Order of two Bloch levels at Γ in a tetragonal lattice with space group P4/m

A particle in the infinite continuum has H = −∇² + V, with

V = −C₁ − 0.5 C₂ − 0.5 C₃
C₁ = cos x cos y
C₂ = cos x cos z + cos y cos z
C₃ = cos(2x + y) + cos(x − 2y)

The coordinates are the phases bᵢ·r of the cell's reciprocal basis, so ∇² = ∂x² + ∂y² + 1.5∂z², with energies in units of ħ²b₁²/2m. Reciprocal vectors G = (h, j, l) have integer entries, and |G|² = h² + j² + 1.5l².

At Bloch vector k = (0, 0, 0), sector A is even under (x, y, z) → (−x, −y, −z), and odd under (y, −x, z). Sector B is even under (−x, −y, −z) and (−y, x, z). Bound their lowest levels, E_A and E_B, and Δ = E_B − E_A.

Bounds are rounded outwards (lower ones down, upper ones up), and each term in a sum's upper bound is rounded up. Percentages, and bounds on Δ for this V, come from the printed numbers.

Term by term, V ≥ v = −(1×1 + 0.5×2 + 0.5×2) = −3.

Sector A has symmetrized waves of kinetic energy 1, 2, 2.5, …, of which eight are needed.

function | kinetic energy t | mean square
f₁ = cos x − cos y | 1 | 1
f₂ = sin x sin y | 2 | 1/4
f₃ = cos 2x − cos 2y | 4 | 1
f₄ = cos(2x + y) − cos(x − 2y) | 5 | 1
f₅ = cos(2x − y) − cos(x + 2y) | 5 | 1
f₆ = cos 2x cos z − cos 2y cos z | 5.5 | 1/2
f₇ = sin 2x sin 2y | 8 | 1/4
f₈ = cos(3x + y) − cos(x − 3y) | 10 | 1

C₁f₁ = −(1/2) f₁ + (1/4) f₄ + (1/4) f₅
C₂f₁ = (1/2) f₆
C₃f₁ = −f₂ − (1/2) f₃ + f₇ + (1/2) f₈
Vf₁ = 0.5 f₁ + 0.5 f₂ + 0.25 f₃ − 0.25 f₄ − 0.25 f₅ − 0.25 f₆ − 0.5 f₇ − 0.25 f₈

So f₁ has energy θ = 1 + 0.5 = 1.5, and squared couplings (after normalization) w₂ = 0.5²/4 = 0.0625, w₃ = 0.25² = 0.0625, w₄ = 0.25² = 0.0625, w₅ = 0.25² = 0.0625, w₆ = 0.25²/2 = 0.03125, w₇ = 0.5²/4 = 0.0625 and w₈ = 0.25² = 0.0625. W = V − v is nonnegative with mean 3.5 in f₁, so Cauchy–Schwarz gives W ≥ |Wf₁⟩⟨Wf₁|/⟨f₁, Wf₁⟩ (Aronszajn). This rank-one term lifts the lowest level of −∇² + v from −2 to at least E, for any E between that and the next level, −1, at which Σ w/(t + v − E) ≤ 3.5²/(E + 2) − 3.5. At E = −1.01 the left side is 0.0625/0.01 + 0.0625/2.01 + 0.125/3.01 + 0.03125/3.51 + 0.0625/6.01 + 0.0625/8.01 ≤ 6.250 + 0.032 + 0.042 + 0.009 + 0.011 + 0.008 = 6.352 and the right is at least 8.873, so E_A ≥ −1.01. V averages 0 in f₂, so f₁ + u f₂ has energy (1.5 + 0.25 u + 0.5 u²)/(1 + 0.25 u²), and u = −0.83 gives E_A ≤ 1.40.

Sector B starts at t = 0, 1, 1.5, …, of which four are needed.

function | t | mean square
g₁ = 1 | 0 | 1
g₂ = cos x cos y | 2 | 1/4
g₃ = cos x cos z + cos y cos z | 2.5 | 1/2
g₄ = cos(2x + y) + cos(x − 2y) | 5 | 1

C₁g₁ = g₂
C₂g₁ = g₃
C₃g₁ = g₄
Vg₁ = −g₂ − 0.5 g₃ − 0.5 g₄

Here θ = 0, and w₂ = 1²/4 = 0.25, w₃ = 0.5²/2 = 0.125 and w₄ = 0.5² = 0.25. Now W has mean 3, and E = −2.01 lies between −3 and −2. The sum is 0.25/1.01 + 0.125/1.51 + 0.25/4.01 ≤ 0.248 + 0.083 + 0.063 = 0.394, against 3²/0.99 − 3 ≥ 6.09, so E_B ≥ −2.01. V averages 0 in g₂, so g₁ + u g₂ has energy (−0.5 u + 0.5 u²)/(1 + 0.25 u²), and u = 0.47 gives E_B ≤ −0.11.

So far −3.41 ≤ Δ ≤ 0.9, which leaves the order open. Now let P project on a sector's n functions of least kinetic energy, listed above or not. Ritz's upper bound ignores the rest. Schur's lower bound keeps the couplings to them, but lowers V to −3 among them. Aronszajn's lowers W = V + 3 ≥ 0 to WP(PWP)⁻¹PW, and also bounds the second level, which Temple's inequality needs.

sector | n | Ritz (upper) | Schur | Aronszajn | Temple | (upper − best lower)/splitting | time
A | 1 | 1.50 | −1.03 | −1.01 | no bound | 157% | 3 ms
A | 3 | 1.40 | 0.47 | 0.49 | no bound | 57% | 4 ms
A | 7 | 1.332 | 1.280 | 1.282 | 1.143 | 3.1% | 3 ms
A | 18 | 1.3124 | 1.3105 | 1.3105 | 1.2906 | 0.12% | 3 ms
A | 43 | 1.311041 | 1.311007 | 1.311007 | 1.310312 | 0.0021% | 6 ms
A | 96 | 1.31101287 | 1.31101261 | 1.31101261 | 1.31100250 | 1.6×10⁻⁵% | 13 ms
B | 1 | 0.00 | −2.01 | −2.01 | no bound | 126% | 3 ms
B | 3 | 0.00 | −1.29 | −1.17 | no bound | 73% | 4 ms
B | 7 | −0.21 | −0.37 | −0.35 | −1.11 | 8.7% | 4 ms
B | 16 | −0.2845 | −0.2914 | −0.2909 | −0.3870 | 0.40% | 4 ms
B | 38 | −0.28948 | −0.28962 | −0.28961 | −0.29363 | 0.0081% | 7 ms
B | 84 | −0.28959470 | −0.28959512 | −0.28959511 | −0.28961947 | 2.6×10⁻⁵% | 15 ms

Hence −1.60060798 ≤ Δ ≤ −1.60060731, and B is lower. Among all the levels at this k (uncertified), E_A is band 6 and E_B is band 1.

First-order perturbation theory gives Δ = −1.5. Second order gives 1.5 − 0.0625/1 − 0.0625/3 − 0.125/4 − 0.03125/4.5 − 0.0625/7 − 0.0625/9 ≈ 1.363 for A, which is provably too high, by about 3.2% of |Δ|. For B it gives 0 − 0.25/2 − 0.125/2.5 − 0.25/5 ≈ −0.225, which is provably too high, by about 4.0% of |Δ|.

With λV in place of V, the two unrounded second-order sums predict Δ ≈ −1 − 0.5 λ − 0.0876 λ².

λ | predicted | certified Δ
−1 | −0.588 | [−0.593, −0.592]
0.25 | −1.13 | [−1.14, −1.13]
0.5 | −1.27 | [−1.28, −1.27]
1 | −1.59 | [−1.61, −1.60]
2 | −2.35 | [−2.71, −2.70]
4 | −4.40 | [−5.44, −5.43]